Heat-bath dynamics of sequences of 4 letters with forbidden neighbours

Each site of an infinite chain holds one of a, b, c, d. There may be no string bd, cd, db, dc or dd. A configuration's weight has a factor 2 for each a, 3 for each b and 2 for each c. At rate 1 each site is redrawn given all the others. Bound the generator's gap Δ in equilibrium.

All bounds are rounded outwards (lower ones down, upper ones up). The percentage width comes from the printed bounds, as does the percentage after “at least”, which is rounded down.

Minus the generator is H = Σhᵢ, with projectors hᵢ = 1 − (conditional average over site i). In each context, with a dot for that site, the odds of a:b:c:d are
2:3:2:1 in a·a
2:3:2:0 in a·b a·c b·a b·b b·c c·a c·b c·c
Elsewhere its value is forced.
The moves connect all fillings of 2 or more sites, so only constants are invariant.

Path coupling gives Δ ≥ κ if a one-site difference between two copies always heals faster, by κ, than it spreads. The same update rule extends to forbidden configurations, so the copies may pass through those. The difference heals at rate 1, and spreads at the total variation by which it shifts a neighbour's law. When the site beyond is a, b, c, d, that is:
difference | either side | worst total
a/b | 1/8, 0, 0, 0 | 1/4
a/c | 1/8, 0, 0, 0 | 1/4
a/d | 3/4, 5/7, 5/7, 0 | 3/2
b/c | 0, 0, 0, 0 | 0
b/d | 5/7, 5/7, 5/7, 0 | 10/7
c/d | 5/7, 5/7, 5/7, 0 | 10/7
So κ = 1 − 3/2 = −1/2, which fails.

On 2 free sites (in parentheses) between fixed ones, the slowest blocks of H are
a(11 fillings, from aa)a: characteristic polynomial x(x − 1)²(x − 2)⁴(56x² − 110x + 49)(56x² − 114x + 53), eigenvalues 0, (55 − √281)/56, (57 − √281)/56, 1 (×2), (55 + √281)/56, …
a(10 fillings, from aa)b (and 3 more with this spectrum): characteristic polynomial x(x − 1)³(x − 2)⁴(56x² − 112x + 51), eigenvalues 0, (28 − √70)/28, 1 (×3), (28 + √70)/28, 2 (×4)
a(aa,ba,ca,da)d (and 1 more with this spectrum): [[6,−3,−2,−1], [−2,5,−2,−1], [−2,−3,6,−1], [−2,−3,−2,7]]/8, eigenvalues 0, 1 (×3)
b(aa,ab,ac,ba,bb,bc,ca,cb,cc)b (and 3 more with this spectrum): [[10,−3,−2,−3,0,0,−2,0,0], [−2,9,−2,0,−3,0,0,−2,0], [−2,−3,10,0,0,−3,0,0,−2], [−2,0,0,9,−3,−2,−2,0,0], [0,−2,0,−2,8,−2,0,−2,0], [0,0,−2,−2,−3,9,0,0,−2], [−2,0,0,−3,0,0,10,−3,−2], [0,−2,0,0,−3,0,−2,9,−2], [0,0,−2,0,0,−3,−2,−3,10]]/7, eigenvalues 0, 1 (×4), 2 (×4)

A short certificate, checked exactly, is M = {h₁,h₂} + ΣᵢΣ_P aᵢ(P) Pᵢ ≥ 0, where h = ΣP, with one projector P for each context:
context | a₁, a₂ | 1 − Σa
a·a, b·b, b·c, c·b, c·c | 0.3, 0.32 | 0.38
a·b, a·c | 0.35, 0.27 | 0.38
b·a, c·a | 0.25, 0.37 | 0.38
The anticommutators have total weight 1 at distance 1, as in H², and farther terms commute and have products ≥ 0. So the translates of M add up to at most H² − 0.38H, and Δ ≥ 0.38.

The transfer matrix on a, b, c, d is [[2,3,2,1], [2,3,2,0], [2,3,2,0], [2,0,0,0]]. From x(x³ − 7x² − 2x + 10) = 0 its top eigenvalue is 7.083, with left vector (1, 1.440, 0.9601, 0.1412) and right (1, 0.9601, 0.9601, 0.2824). Unrounded, these give P(aa) = 0.08443, P(ab) = 0.12159, P(ac) = 0.08106, P(ad) = 0.01192, P(ba) = 0.12159, P(bb) = 0.17512, P(bc) = 0.11674, P(ca) = 0.08106, P(cb) = 0.11674, P(cc) = 0.07783, P(da) = 0.01192.

Upper bounds. A test function Σₓe^(ikx)uₓ gives Δ ≤ f/S, its Dirichlet form over its variance, per site. Below, [w] is 1 where the string w occurs and 0 elsewhere. For u = [a] − [d] at k = π, f sums probability × rate × |change|² over one direction of each move that contributes: (d→a) 0.0119 × 1/4 × 4; (d→b) 0.0119 × 3/8 × 1; (d→c) 0.0119 × 1/4 × 1; a(b→a)a 0.0358 × 1/4 × 1; a(b→a)b 0.0515 × 2/7 × 1; a(b→a)c 0.0343 × 2/7 × 1; a(c→a)a 0.0238 × 1/4 × 1; a(c→a)b 0.0343 × 2/7 × 1; a(c→a)c 0.0229 × 2/7 × 1; b(b→a) 0.175 × 2/7 × 1; b(c→a) 0.117 × 2/7 × 1; c(b→a) 0.117 × 2/7 × 1; c(c→a) 0.0778 × 2/7 × 1. S is the Fourier sum of the covariances at all distances, and both come from unrounded values. The best few distinct bounds from each length of string, with k the best multiple of π/2 or π/3 for each u:
u | mean | covariance at distance 0, 1, … | k | S | f | Δ ≤
[a] | 0.299 | 0.210, −0.00497, 0.00596 | π | 0.2322 | 0.1977 | 0.852
[d] | 0.0119 | 0.0118, −0.000142, 0.000333 | π | 0.01276 | 0.01043 | 0.818
[a] − [d] | 0.287 | 0.229, −0.0218, 0.00669 | π | 0.287 | 0.214 | 0.746
[b] − [d] | 0.402 | 0.264, 0.0139, 0.00262 | 0 | 0.2980 | 0.2575 | 0.865
[ad] | 0.0119 | 0.0118, −0.000142, 0.000333 | π | 0.01276 | 0.01043 | 0.818
[bb] | 0.175 | 0.144, 0.0435, 0.000749 | 0 | 0.234 | 0.285 | 1.22
Optimizing u on 2, 3, 4, 5 sites (7, 24, 73, 229 parameters, 0.3 s) gives Δ ≤ 0.640, 0.6222, 0.6218, 0.6218 at k = π.

Lower bounds. Let εₘ be the least nonzero level of m consecutive terms with the worst fixed boundary. Terms more than 1 apart commute, so their products are ≥ 0, and ‖h‖ ≤ 1. Squaring the block and adding its translates, as Knabe did, then gives Δ ≥ (mεₘ − 1)/(m − 1). Gosset and Mozgunov's weights j(m + 1 − j) on the terms give (35/32)(ε₅ − 1/7) at m = 5. More flexibly, a semidefinite program makes Σᵢⱼhᵢhⱼ/(m − |i − j|) − γΣhᵢ/m + Y⊗1 − 1⊗Y ≥ 0 on the block, where Y acts on the excited states of m − 1 terms, within each class of strings that they connect. Over all translates Y cancels and only distant products are missing, so H² ≥ γH and Δ ≥ γ.
m | largest matrix | εₘ ≥ | that boundary | Knabe | Gosset–Mozgunov | unknowns in Y | γ | seconds
2 | 11 | 0.6828 | a…a | 0.3656 | 0.3656 | 30 | 0.391 | 0.08
3 | 35 | 0.5949 | a…a | 0.392 | 0.409 | 403 | 0.601 | 0.2
4 | 108 | 0.5949 | a…d | 0.459 | 0.470 | 4263 | 0.6187 | 22
5 | 337 | 0.5949 | d…d | 0.493 | 0.494 | – | not run | 0.6

What mattered at m = 3. Each version of that inequality is limited by a worst block state (uncertified), whose products at distance 0, 1, … add up to about the best γ, in units of its energy. With Y = 0 it has 25, 50, 25% of its energy on successive terms, whereas Y forces equal shares.
version | % of its energy in the leading contexts | products by distance | γ
Y = 0 | a·a: 54, b·b: 9, a·b: 6, b·a: 6, the rest: 25 | 1.000, −0.609, 0.006 | 0.397
no products beyond distance 1 | a·a: 55, b·b: 9, a·b: 6, b·a: 6, the rest: 24 | 1.000, −0.609 | 0.391
full | a·a: 60, b·b: 8, b·c: 5, c·b: 5, the rest: 22 | 1.000, −0.436, 0.038 | 0.601

So 0.6187 ≤ Δ ≤ 0.6218, a width of 0.50% of the upper bound. The level ε₅ ≤ 0.5950, with ≈0, 24.6, 50.8, 24.6, ≈0% of its energy on successive terms, lies at least 3.8% below Δ: the ends put it inside the bulk gap.